Ground state of a quantum graph with one independent loop and six Dirichlet ends

The wires are AB, AD, BC, CE, CF, DE, EG, FH, FI, GJ, AO, BO, DO, GO, HO, HO of length 1. On each, the Hamiltonian is −d²/dx². At an end marked O, ψ = 0. At the vertices A to J, ψ is continuous and its outgoing slopes add up to zero. Bound the lowest level λ₁.

Bounds are rounded outwards (lower ones down, upper ones up), and the tabulated energies are rounded up. Gaps come from the printed bounds.

The total length is 16, and cutting FI or GJ would isolate a part from O, so rearrangement onto an interval with one free end gives λ₁ ≥ π²/1024 ≥ 0.00963.

The torsion function w solves −w″ = 1. Its vertex values, named after the vertices, obey Σ(own − neighbour's)/ℓ = Σℓ/2, summed over a vertex's wires, of lengths ℓ:

6A − 2B − 2D = 3
−2A + 6B − 2C = 3
−2B + 6C − 2E − 2F = 3
−2A + 6D − 2E = 3
−2C − 2D + 6E − 2G = 3
−2C + 6F − 2H − 2I = 3
−2E + 6G − 2J = 3
−2F + 6H = 3
−2F + 2I = 1
−2G + 2J = 1

So (A, B, C, D, E, F, G, H, I, J) = (1391, 1616, 2455, 1555, 2272, 2475, 1804, 1159, 2809, 2138)/668.

wire | ℓ | w, with x from the first end | maximum | ∫w | ∫w²
AB | 1 | 1391/668 + 559x/668 − x²/2 | 2.432 at x = 559/668 | 2.334 | 5.46
AD | 1 | 1391/668 + 249x/334 − x²/2 | 2.360 at x = 249/334 | 2.288 | 5.24
BC | 1 | 404/167 + 1173x/668 − x²/2 | 3.675 at C | 3.130 | 9.93
CE | 1 | 2455/668 + 151x/668 − x²/2 | 3.701 at x = 151/668 | 3.622 | 13.12
CF | 1 | 2455/668 + 177x/334 − x²/2 | 3.816 at x = 177/334 | 3.773 | 14.24
DE | 1 | 1555/668 + 1051x/668 − x²/2 | 3.401 at E | 2.948 | 8.79
EG | 1 | 568/167 − 67x/334 − x²/2 | 3.401 at E | 3.134 | 9.87
FH | 1 | 2475/668 − 491x/334 − x²/2 | 3.705 at F | 2.803 | 8.18
FI | 1 | 2475/668 + x − x²/2 | 4.205 at I | 4.038 | 16.33
GJ | 1 | 451/167 + x − x²/2 | 3.201 at J | 3.034 | 9.23
AO | 1 | 1391/668 − 1057x/668 − x²/2 | 2.082 at A | 1.125 | 1.63
BO | 1 | 404/167 − 641x/334 − x²/2 | 2.419 at B | 1.293 | 2.16
DO | 1 | 1555/668 − 1221x/668 − x²/2 | 2.328 at D | 1.247 | 2.01
GO | 1 | 451/167 − 735x/334 − x²/2 | 2.701 at G | 1.434 | 2.66
HO | 1 | 1159/668 − 825x/668 − x²/2 | 1.735 at H | 0.951 | 1.16
HO | 1 | 1159/668 − 825x/668 − x²/2 | 1.735 at H | 0.951 | 1.16

For a positive function, the least value of −w″/w is a lower bound (Barta), so λ₁ ≥ 1/max w ≥ 0.2378. As a trial state, w gives λ₁ ≤ ∫w/∫w² ≈ 38.11/111.2, at most 0.3428.

Grounding one more vertex (ψ = 0 there) gives a lowest level of at most λ₂. The new torsion function peaks at 3.826 for A, 3.409 for B, 2.292 for C, 3.754 for D, 3.146 for E, 47/17 for F, 19/5 for G, 3.258 for H, 2.998 for I and 4.014 for J. With C grounded it has A = 231/178, B = 83/89, D = 130/89, E = 141/89, F = 3/2, G = 319/178, H = 1, I = 2, J = 204/89 and peaks at J, so Barta gives λ₂ ≥ 0.436.

With more digits, the energy of w is 38.1058/111.167 ≈ 0.34278, and its variance is 16/111.167 − 0.34278² ≈ 0.02643. Temple's bound is 0.34278 − 0.02643/(0.436 − 0.34278), so λ₁ ≥ 0.0592, no better than Barta's 0.2378. Each further step solves −v″ = w and replaces w by v. The table gives its energy and variance, and Temple's bound both with λ₂ ≥ 0.436 and with λ₂ ≥ 0.655, which an exact count of levels proves.

step | upper | variance | lower, with 0.436 | with 0.655 | smaller gap/upper | time so far
1 | 0.3428 | 0.02643 | 0.0592 | 0.2581 | 25% | <1 ms
2 | 0.3339 | 0.00053 | 0.3287 | 0.3322 | 0.51% | 2 ms
3 | 0.333211 | 6.4×10⁻⁵ | 0.33258 | 0.33301 | 0.060% | 4 ms
4 | 0.33308743 | 1.302×10⁻⁵ | 0.332960 | 0.333046 | 0.012% | 7 ms